A Bose mixture of 4 + 3 particles with masses 1 and 1

In the 3D continuum (ħ = 1), 4 bosons A of mass 1 and 3 bosons B of mass 1 attract through −g/r, with g = 2 for AA, 1 for BB and 1 for AB. Bound the lowest energy E at zero total momentum.

Final and intermediate bounds are rounded outwards (lower ones down, upper ones up). Gaps come from the printed bounds.

1. Sharing the kinetic energy. Give like pairs k = (pᵢ − pⱼ)/2, and unlike ones, with i in A, k = xpᵢ − ypⱼ, where x + y = 1. Each k is conjugate to its pair's separation, so if the kinetic energy is Σ ak², H is a sum of hydrogen atoms, each at least −g²/(4a). Let S and S′ be each species' sum of p², and ±Q its total momentum. Then Σ k² is (4S − Q²)/4 over AA, (3S′ − Q²)/4 over BB, and 3x²S + 4y²S′ + 2xyQ² over AB. Matching the kinetic energy fixes the three a. The best x below comes from a scan.
x = 1/2: (2/7)(4S − Q²)/4 + (2/7)(3S′ − Q²)/4 + (2/7)(3S/4 + S′ + Q²/2) = S/2 + S′/2,
so E ≥ −(6·2²/(2/7) + 3·1²/(2/7) + 12·1²/(2/7))/4 = −273/8 ≥ −34.13.
x = 0.42: (11390/32041)(4S − Q²)/4 + (5662/32041)(3S′ − Q²)/4 + (8750/32041)(0.5292S + 1.3456S′ + 0.4872Q²) = S/2 + S′/2,
so E ≥ −(6·2²/(11390/32041) + 3·1²/(5662/32041) + 12·1²/(8750/32041))/4 ≥ −32.11.

2. Local energy. For ψ > 0, E is at least the least Hψ/ψ (Barta). Take a product of e^(−cr) over pairs, with c = μg and μ the reduced mass. Every 1/r cancels, each pair leaves −c²/(2μ), and each angle leaves −w cos θ, with w the product of the corner's two c over its mass. Maximize each triangle's three angles together. With unit vectors eᵢ along the opposite sides, taken round the triangle, Σ wᵢ cos θᵢ = w₁w₂w₃(Σ 1/wᵢ² − |Σ eᵢ/wᵢ|²)/2. Drop the square, unless one 1/w outweighs the other two: then the maximum is on a line, the two larger w less the smallest. Here c = 1 for AA, 1/2 for BB and 1/2 for AB, and the pairs leave −6 − 3·(1/4) − 12·(1/4) = −39/4.
Four triangles AAA: w = 1, 1, 1 give at most 3·1/2 = 1.5
18 triangles AAB: w = 1/2, 1/2, 1/4 give at most 1/2 + 1/2 − 1/4 = 0.75
Twelve triangles ABB: w = 1/4, 1/4, 1/4 give at most 3·(1/4)/2 = 0.375
One triangle BBB: w = 1/4, 1/4, 1/4 give at most 3·(1/4)/2 = 0.375
So E ≥ −39/4 − 4·1.5 − 18·0.75 − 12·0.375 − 0.375 = −273/8 ≥ −34.13.

3. Product states. Any state bounds E from above, by −V²/(4T) after the best dilation, where V is its attraction and T its kinetic energy less the centre of mass's. N particles of mass m add N(1/m − 1/7)⟨p²⟩/2 to T. Clouds from e^(−ar) and e^(−br) have ⟨1/r₁₂⟩ = ab(a² + 3ab + b²)/(a + b)³, which is 5a/8 at a = b. For e^(−ar²/2) and e^(−br²/2) it's 2√(ab/(π(a + b))). T is 12/7 of an A's ⟨p²⟩ plus 9/7 of a B's.
With A in e^(−6r) and B in e^(−5r), T = (12/7)·36 + (9/7)·25 = 657/7 and V = 12·5·6/8 + 3·5·5/8 + 12·6·5·(6² + 3·6·5 + 5²)/11³ ≥ 95.216. So E ≤ −95.216²/(4·(657/7)) ≤ −24.14.
With A in e^(−7r²/2) and B in e^(−5r²/2), T = 1.5·((12/7)·7 + (9/7)·5) = 387/14 and V = (2/√π)(12·√(7/2) + 3·√(5/2) + 12·√(35/12)) ≥ 53.809. So E ≤ −53.809²/(4·(387/14)) ≤ −26.18.

Result: −32.11 ≤ E ≤ −26.18. Relative to the trial state's total binding, 26.18, the gaps are 30.4% (shared kinetic energy at x = 1/2), 22.7% (shared kinetic energy at x = 0.42) and 30.4% (local energy). Alone, each species' energy is at least −N²(N − 1)mg²/16 (Hall–Post), or −12 − 9/8 in all, so mixing gains at least 13.05.

Second case. 4 bosons A of mass 1 and 3 bosons B of mass 1 attract through −g/r, with g = 3 for AA, 2 for BB and 1 for AB.

1. Sharing the kinetic energy.
x = 1/2: (2/7)(4S − Q²)/4 + (2/7)(3S′ − Q²)/4 + (2/7)(3S/4 + S′ + Q²/2) = S/2 + S′/2,
so E ≥ −(6·3²/(2/7) + 3·2²/(2/7) + 12·1²/(2/7))/4 = −68.25.
x = 0.44: (2690/7921)(4S − Q²)/4 + (1622/7921)(3S′ − Q²)/4 + (4375/15842)(0.5808S + 1.2544S′ + 0.4928Q²) = S/2 + S′/2,
so E ≥ −(6·3²/(2690/7921) + 3·2²/(1622/7921) + 12·1²/(4375/15842))/4 ≥ −65.27.

2. Local energy. Here c = 3/2 for AA, 1 for BB and 1/2 for AB, and the pairs leave −6·(9/4) − 3 − 12·(1/4) = −39/2.
Four triangles AAA: w = 9/4, 9/4, 9/4 give at most 3·(9/4)/2 = 3.375
18 triangles AAB: w = 3/4, 3/4, 1/4 give at most 3/4 + 3/4 − 1/4 = 1.25
Twelve triangles ABB: w = 1/4, 1/2, 1/2 give at most 1/2 + 1/2 − 1/4 = 0.75
One triangle BBB: w = 1, 1, 1 give at most 3·1/2 = 1.5
So E ≥ −39/2 − 4·3.375 − 18·1.25 − 12·0.75 − 1.5 = −66.

3. Product states. T is 12/7 of an A's ⟨p²⟩ plus 9/7 of a B's.
With A in e^(−5r) and B in e^(−4r), T = (12/7)·25 + (9/7)·16 = 444/7 and V = 18·5·5/8 + 6·5·4/8 + 12·5·4·(5² + 3·5·4 + 4²)/9³ ≥ 104.50. So E ≤ −104.50²/(4·(444/7)) ≤ −43.04.
With A in e^(−3r²/2) and B in e^(−r²), T = 1.5·((12/7)·3 + (9/7)·2) = 81/7 and V = (2/√π)(18·√(3/2) + 6·√1 + 12·√1.2) ≥ 46.478. So E ≤ −46.478²/(4·(81/7)) ≤ −46.67.

Result: −65.27 ≤ E ≤ −46.67. Relative to the trial state's total binding, 46.67, the gaps are 46.2% (shared kinetic energy at x = 1/2), 39.9% (shared kinetic energy at x = 0.44) and 41.4% (local energy). Alone, each species' energy is at least −N²(N − 1)mg²/16 (Hall–Post), or −27 − 9/2 in all, so mixing gains at least 15.17.

Third case. 4 bosons A of mass 1 and 3 bosons B of mass 1 attract through −g/r, with g = 2 for AA, 3 for BB and 4 for AB.

1. Sharing the kinetic energy.
x = 1/2: (2/7)(4S − Q²)/4 + (2/7)(3S′ − Q²)/4 + (2/7)(3S/4 + S′ + Q²/2) = S/2 + S′/2,
so E ≥ −(6·2²/(2/7) + 3·3²/(2/7) + 12·4²/(2/7))/4 = −1701/8 ≥ −212.7.
x = 0.57: (3530/16807)(4S − Q²)/4 + (6274/16807)(3S′ − Q²)/4 + (5000/16807)(0.9747S + 0.7396S′ + 0.4902Q²) = S/2 + S′/2,
so E ≥ −(6·2²/(3530/16807) + 3·3²/(6274/16807) + 12·4²/(5000/16807))/4 ≥ −208.0.

2. Local energy. Here c = 1 for AA, 3/2 for BB and 2 for AB, and the pairs leave −6 − 3·(9/4) − 12·4 = −243/4.
Four triangles AAA: w = 1, 1, 1 give at most 3·1/2 = 1.5
18 triangles AAB: w = 2, 2, 4 give at most (4·2/2 + 4·2/2 + 2·2/4)/2 = 4.5
Twelve triangles ABB: w = 4, 3, 3 give at most (4·3/3 + 4·3/3 + 3·3/4)/2 = 5.125
One triangle BBB: w = 9/4, 9/4, 9/4 give at most 3·(9/4)/2 = 3.375
So E ≥ −243/4 − 4·1.5 − 18·4.5 − 12·5.125 − 3.375 = −1701/8 ≥ −212.7.

3. Product states. T is 12/7 of an A's ⟨p²⟩ plus 9/7 of a B's.
With A in e^(−7r) and B in e^(−8r), T = (12/7)·49 + (9/7)·64 = 1164/7 and V = 12·5·7/8 + 9·5·8/8 + 48·7·8·(7² + 3·7·8 + 8²)/15³ ≥ 321.30. So E ≤ −321.30²/(4·(1164/7)) ≤ −155.2.
With A in e^(−7r²/2) and B in e^(−4r²), T = 1.5·((12/7)·7 + (9/7)·8) = 234/7 and V = (2/√π)(12·√(7/2) + 9·√4 + 48·√(56/15)) ≥ 150.29. So E ≤ −150.29²/(4·(234/7)) ≤ −168.9.

Result: −208.0 ≤ E ≤ −168.9. Relative to the trial state's total binding, 168.9, the gaps are 25.9% (shared kinetic energy at x = 1/2), 23.1% (shared kinetic energy at x = 0.57) and 25.9% (local energy). Alone, each species' energy is at least −N²(N − 1)mg²/16 (Hall–Post), or −12 − 81/8 in all, so mixing gains at least 146.7.